Bounds on the magnetization curve of the mixed-spin (1/2, 1) Heisenberg antiferromagnet on a 1/8-depleted square lattice, J = (1, 1, 2/3)

Spins 1/2 (A and C sites) and 1 (B sites) sit on an infinite square lattice with 1/8 of its sites removed. Its 2D cell has seven sites (A1, A2, B, C1 to C4), and C3(0,1) is C3 shifted by (0,1) cells. Each cell's twelve bonds form three symmetry classes:
class 1, J₁ = 1: A1–C1, A1–C2, A2–C3, A2–C4 (making three-site paths)
class 2, J₂ = 1: B–C1, B–C2, B–C3(0,1), B–C4(0,1) (making four-arm stars)
class 3, J₃ = 2/3: A1–C3, A1–C4(−1,0), A2–C1, A2–C2(1,0) (making three-site paths)
H = Σ J Sᵢ·Sⱼ − h Σ Sᶻᵢ counts each bond once, with ħ = 1. Bound the ground-state energy per site e at every h ≥ 0, and the field h* at which all spins become polarized.

Decimal bounds and ranges are rounded outwards (lower ends down, upper ends up). Gaps and the trial energy's size come from the rounded bounds.

Let c₁, c₂, c₃ be the mean of ⟨S·S⟩ over each class, and m that of ⟨Sᶻ⟩, which by site letter is m = (2/7)m(A) + (1/7)m(B) + (4/7)m(C). Then e = (4/7)c₁ + (4/7)c₂ + (8/21)c₃ − hm. A piece with total spin T has Tᶻ ≤ T, so any rising line under its levels, plotted against T, is an operator inequality in Tᶻ. Averaged over the piece's symmetry copies, it holds for these means in any state. S₁, S₂, … are a piece's spins as listed, and a sum of spins shares its letter with its quantum number.

The bond A1–C1 has levels −3/4, 1/4 at T = 0, 1, so c₁ ≥ max[−3/4, m(A) + m(C) − 3/4].
The bond C1–B has levels −1, 1/2 at T = 1/2, 3/2, so c₂ ≥ max[−1, (3/2)m(B) + (3/2)m(C) − 7/4].
The bond A1–C3 likewise gives c₃ ≥ max[−3/4, m(A) + m(C) − 3/4].
(a) On the square {C1, C2, A1, B} (opposite corners first), K = S₁+S₂, L = S₃+S₄ and T = K+L give K·L = (1/2)T(T+1) − (1/2)L(L+1) − (1/2)K(K+1). Its lowest level for each T is −5/2, −1, 3/2 at T = 1/2, 3/2, 5/2, and Tᶻ averages to m(A) + m(B) + 2m(C). So
  2c₁ + 2c₂ ≥ max[−5/2, (3/2)m(A) + (3/2)m(B) + 3m(C) − 13/4, (5/2)m(A) + (5/2)m(B) + 5m(C) − 19/4].
(b) On the four-arm star {B, C1, C2, C3(0,1), C4(0,1)}, K = S₂+S₃+S₄+S₅ and T = S₁+K give S₁·K = (1/2)T(T+1) − (1/2)K(K+1) − 1. Its lowest level for each T is −2, −3, −1, 2 at T = 0, 1, 2, 3, and Tᶻ averages to m(B) + 4m(C). So
  4c₂ ≥ max[−3, 2m(B) + 8m(C) − 5, 3m(B) + 12m(C) − 7].
(c) On the three-arm star {C1, A1, A2, B}, K = S₂+S₃+S₄ and T = S₁+K give S₁·K = (1/2)T(T+1) − (1/2)K(K+1) − 3/8. Its lowest level for each T is −1, −3/2, 1 at T = 1/2, 3/2, 5/2, and Tᶻ averages to 2m(A) + m(B) + m(C). So
  c₁ + c₂ + c₃ ≥ max[−3/2, 5m(A) + (5/2)m(B) + (5/2)m(C) − 21/4].

Minimizing e under these, with c₁ ≤ 1/4, c₂ ≤ 1/2, c₃ ≤ 1/4, |m(A)| ≤ 1/2, |m(B)| ≤ 1 and |m(C)| ≤ 1/2, gives a broken line:
h | optimal c₁, c₂, c₃ | optimal m(A), m(B), m(C) | e ≥
0 to 3/5 | −1/2, −3/4, −1/4 | 0, 0, 1/4 | −17/21 − (1/7)h
3/5 to 3/2 | −3/8, −3/4, −3/8 | 5/36, 1/18, 17/72 | −11/14 − (23/126)h
3/2 to 3 | −5/8, −1/4, −5/8 | −1/4, 1/2, 3/8 | −31/42 − (3/14)h
3 to 25/7 | −1/4, −1/4, −1/4 | 1/6, 2/3, 1/3 | −8/21 − (1/3)h
25/7 to 83/21 | 3/28, −1/4, 3/28 | 1/2, 4/7, 5/14 | −2/49 − (3/7)h
above 83/21 | 1/4, 1/2, 1/4 | 1/2, 1, 1/2 | 11/21 − (4/7)h
As e is concave in h, and its slope is at least −4/7, only the corners need proof, each by a positive combination of the inequalities. For example:
  h = 0: e = (4/21)(c₁ + c₂) + (8/21)(c₁ + c₂ + c₃) ≥ −5/21 − 4/7 = −17/21
  h = 3: e = (4/21)(c₁ − m(A) − m(C)) + (8/21)(c₃ − m(A) − m(C)) + (2/21)(4c₁ + 4c₂ − 3m(A) − 3m(B) − 6m(C)) + (1/21)(4c₂ − 3m(B) − 12m(C)) ≥ −1/7 − 2/7 − 13/21 − 1/3 = −29/21
  h = 83/21: e = (16/147)(−m(A)) + (44/147)(c₁ − m(A) − m(C)) + (8/21)(c₃ − m(A) − m(C)) + (10/147)(4c₁ + 4c₂ − 5m(A) − 5m(B) − 10m(C)) + (11/147)(4c₂ − 3m(B) − 12m(C)) ≥ −8/147 − 11/49 − 2/7 − 95/147 − 11/21 = −85/49

Trial states give upper bounds. In the cone state the spins have azimuth 0° at A1, 0° at A2, 0° at B, 180° at C1, 180° at C2, 180° at C3, 180° at C4 in every cell, and one polar angle θ. So e ≤ −(11/21) sin²θ + (11/21) cos²θ − (4/7)h cos θ, which is least at cos θ = (3/11)h, up to 1.
State 1 has A1, A2 and B down and the rest up: c₁ = −1/4, c₂ = −1/2, c₃ = −1/4 and m = 0, so e ≤ −11/21.
State 2 has all spins up: c₁ = 1/4, c₂ = 1/2, c₃ = 1/4 and m = 4/7, so e ≤ 11/21 − (4/7)h.

The pieces are added one at a time below. Gaps are relative to 0.523, the size of the trial energy at h = 0. The last column is what the inequalities allow once e is at most the trial energy, before that is rounded.
h | e ≥ from bonds | with (a) | with (b) | with (c) | e ≤ | gap | m over its saturated value
0 | −1.286 | −1.000 | −1.000 | −0.810 | −0.523 (state 1) | 55% | ≤ 0.50
1 | −1.429 | −1.143 | −1.120 | −0.969 | −0.601 (cone) | 70% | ≤ 0.66
2 | −1.572 | −1.286 | −1.239 | −1.167 | −0.835 (cone) | 63% | 0.02 to 0.81
3 | −1.715 | −1.477 | −1.381 | −1.381 | −1.225 (cone) | 30% | 0.24 to 0.94

Above h = 83/21 the lower bound equals the polarized state's energy, so h* ≤ 83/21. The cone is lower than that state up to h = 11/3. Small tilts εu, with u = 4, 4, 6, −5, −5, −5, −5 on A1, A2, B, C1, C2, C3, C4, do better. As Σ(uᵢ − uⱼ)² is 324, 484 and 324 by class, they change a cell's energy by ε²/2 times hΣSᵢuᵢ² − ΣJSᵢSⱼ(uᵢ − uⱼ)² = 102h − 377, which is negative for h < 377/102. So 3.696 ≤ h* ≤ 3.953.